A spin-2 Bose gas with collision energies 3, 0, 4: bounds for all particle numbers

N bosons of spin f = 2 share one spatial mode, so each has 5 states. With n_F the number of pairs of total spin F = 0, 2, 4,
H = 3 n₀ + 4 n₄.
Bound the ground-state energy E_N for every N, and the energy per pair e = lim 2E_N/N².

After allowing for any numerical error, bounds are rounded outwards (lower ones down, upper ones up).

The energy per pair is linear in the fractions x_F of pairs with each F, and any condensate bounds it from above. In one Zeeman state the x_F are squared Clebsch–Gordan coefficients, and the energies are about 4 for |2⟩, 2.286 for |1⟩ and 2.657 for |0⟩. The lowest has x = (0, 3/7, 4/7). Among all superpositions of two Zeeman states, the following have the two lowest interior minima. The state √p |2⟩ + √(1 − p) |−1⟩ has 4 p² + (16/7) (1 − p)² + (8/7) p(1 − p), which is 12/7 ≤ 1.715 at p = 1/3. The state √p |2⟩ + √(1 − p) |0⟩ has 4 p² + (93/35) (1 − p)² + (24/7) p(1 − p), which is 1884/791 ≤ 2.382 at p = 33/113. A search over all 5 amplitudes finds nothing below the best of these, so e ≤ 1.715, with x ≈ (0, 0.571, 0.429).

For k = 1, …, 4, the rank-k multipole's square, N + 2 Σ R_k(F) n_F with the 6j symbol R_k(F) = 5{2 2 F; 2 2 k}, isn't negative. So G_k = Σ R_k(F) x_F ≥ −1/(N − 1), which tends to 0. Minimizing over the x_F under such conditions bounds e from below. Start from e ≥ 0 at x₂ = 1, and each time impose the violated one that gains most.
1. G₁ = (−6 x₀ − 3 x₂ + 4 x₄)/6 is −0.5 there. Imposing G₁ ≥ 0 gives e ≥ 1.714, at x₂ = 4/7 and x₄ = 3/7. In its place, G₂ (which was −0.21) would give 0.529.
All 4 now hold. As Σ x_F = 1,
3 x₀ + 4 x₄ = 12/7 + (24/7) G₁ + (33/7) x₀,
so for every N, (12/7) N(N − 1) − (24/7) N ≤ 2E_N ≤ (12/7) N(N − 1).

The two sides meet: e = 12/7, against a mean of 13/5 over all pair states. So the condensate √(1/3) |2⟩ + √(2/3) |−1⟩ is a global minimum, and any other also has G₁ = x₀ = 0. Unrounded, the best condensate has G₁ = 0, G₂ = 0, G₃ ≈ 0.36, G₄ ≈ 0.17.

At finite N, the bounds on E_N are:
N | ≥ (same certificate) | ≥ (linear program at this N) | ≤ (diagonalization) | ≤ (condensate)
9 | 46.2 | 46.2 | 46.3 | 61.8
12 | 92.5 | 92.5 | 92.6 | 113.2
16 | 178.2 | 178.2 | 180.1 | 205.8
24 | 432.0 | 432.0 | 432.1 | 473.2
40 | 1268.5 | 1268.5 | 1270.3 | 1337.2